The best order of 5 unequal ions in a linear harmonic trap

5 classical particles move on the x axis: 1 of kind A (charge q = 3, trap energy 1.5x²), 3 of kind B (charge q = 4, trap energy 2x²) and 1 of kind C (charge q = 9, trap energy 4.5x²). A pair at distance r adds qq′/r. Find the order in the ground state, and enclose its energy E₀.

Bounds, including the cost of other orders, are rounded outwards (lower ones down, upper ones up), and the closest rival's energy down and its slack up. Percentages come from the printed bounds.

Clusters first. Write each trap energy as kx²/2. The k total 24, so Lagrange's identity bounds the trap energy below by Σ_pairs kk′r²/48, and each pair can be minimized alone.
pair | number | energy | best r | minimum
AB | 3 | (1/4)r² + 12/r | 2.884 | 6.2403
AC | 1 | (9/16)r² + 27/r | 2.884 | 14.0406
BB | 3 | (1/3)r² + 16/r | 2.884 | 8.3203
BC | 3 | (3/4)r² + 36/r | 2.884 | 18.7208
So E₀ ≥ 113.88. The sum of a triple's three such pair energies has the minimum (certified as below) ABB 23.101 (×3), ACB 42.029 (×3), BBB 27.850 (×1), BCB 49.651 (×3). Each pair lies in 3 triples, and dividing the total by 3 gives E₀ ≥ 124.06. The 5 clusters of 4, divided by 3, give 133.16.

In a fixed order each pair energy is convex in x′ − x, so it lies above its tangent at trial positions, a constant force qq′/r². The particles then decouple. With G the net force on one from the others, minimizing kx²/2 − Gx gives E ≥ E_trial − Σ (kx − G)²/(2k) for that whole order. Take ABCBB at −3.27, −1.88, −0.13, 1.59, 3.04. For each later particle, a row gives the distance, the pair energy and the force on that particle.
A₁ | 1.39, 8.63309, 6.211 | 3.14, 8.59873, 2.738 | 4.86, 2.46914, 0.508 | 6.31, 1.90174, 0.301
B₂ | 1.75, 20.57143, 11.755 | 3.47, 4.61095, 1.329 | 4.92, 3.25203, 0.661
C₃ | 1.72, 20.93023, 12.169 | 3.17, 11.35647, 3.582
B₄ | 1.45, 11.03448, 7.61
particle | G | kx | slack
A₁ | −9.758 | −9.81 | 0.00045
B₂ | −7.534 | −7.52 | 2.5×10⁻⁵
C₃ | −1.258 | −1.17 | 0.00043
B₄ | 6.396 | 6.36 | 0.00016
B₅ | 12.154 | 12.16 | 4.5×10⁻⁶
The rows' pair energies sum to 21.6027 + 28.43441 + 32.2867 + 11.03448, and the trap adds 46.72360. The minimum for ABCBB is therefore in [140.0808, 140.0819].

trial for ABCBB | lower | upper | gap/E₀
equal spacing 1.6 from −3.3, matched to the equilibrium | 135.1 | 140.8 | 4.1%
equilibrium rounded to 0.1 | 139.82 | 140.14 | 0.23%
equilibrium rounded to 0.01 | 140.0808 | 140.0819 | 0.00079%
equilibrium rounded to 0.001 | 140.081669 | 140.081718 | 3.5×10⁻⁵%
Measured from the final upper bound, the cluster bounds leave 19%, 11% and 4.9%.

The closest rival, BACBB, taken at −3.06, −1.73, −0.13, 1.59, 3.04, has the unbalanced forces 0.093, −0.189, 0.159, 0.027, −0.01, so it can't go below its energy less its slack, 140.531 − 0.009 = 140.522. Certifying all 10 orders (up to reflection) at their equilibria, in interval arithmetic, took 0.01 s.
rank | order | spacings | E, at least
1 | ABCBB | 1.39, 1.75, 1.72, 1.45 | 140.081710
2 | BACBB | 1.32, 1.61, 1.72, 1.45 | 140.530
3 | ABBCB | 1.36, 1.29, 1.67, 1.94 | 140.794
4 | ACBBB | 1.88, 1.67, 1.27, 1.42 | 141.16
5 | BABCB | 1.29, 1.16, 1.67, 1.94 | 141.33
6 | BBACB | 1.41, 1.15, 1.54, 1.94 | 141.43
7 | ABBBC | 1.34, 1.26, 1.22, 1.71 | 143.65
8 | BABBC | 1.27, 1.14, 1.22, 1.71 | 144.21
9 | BBBAC | 1.40, 1.23, 1.11, 1.57 | 144.30
10 | BBABC | 1.40, 1.12, 1.10, 1.70 | 144.40
The first equilibrium's energy is at most 140.081711. So 140.081710 ≤ E₀ ≤ 140.081711, and the ground state is ABCBB. Any inequivalent order costs at least 0.44 more, about 0.31% of E₀.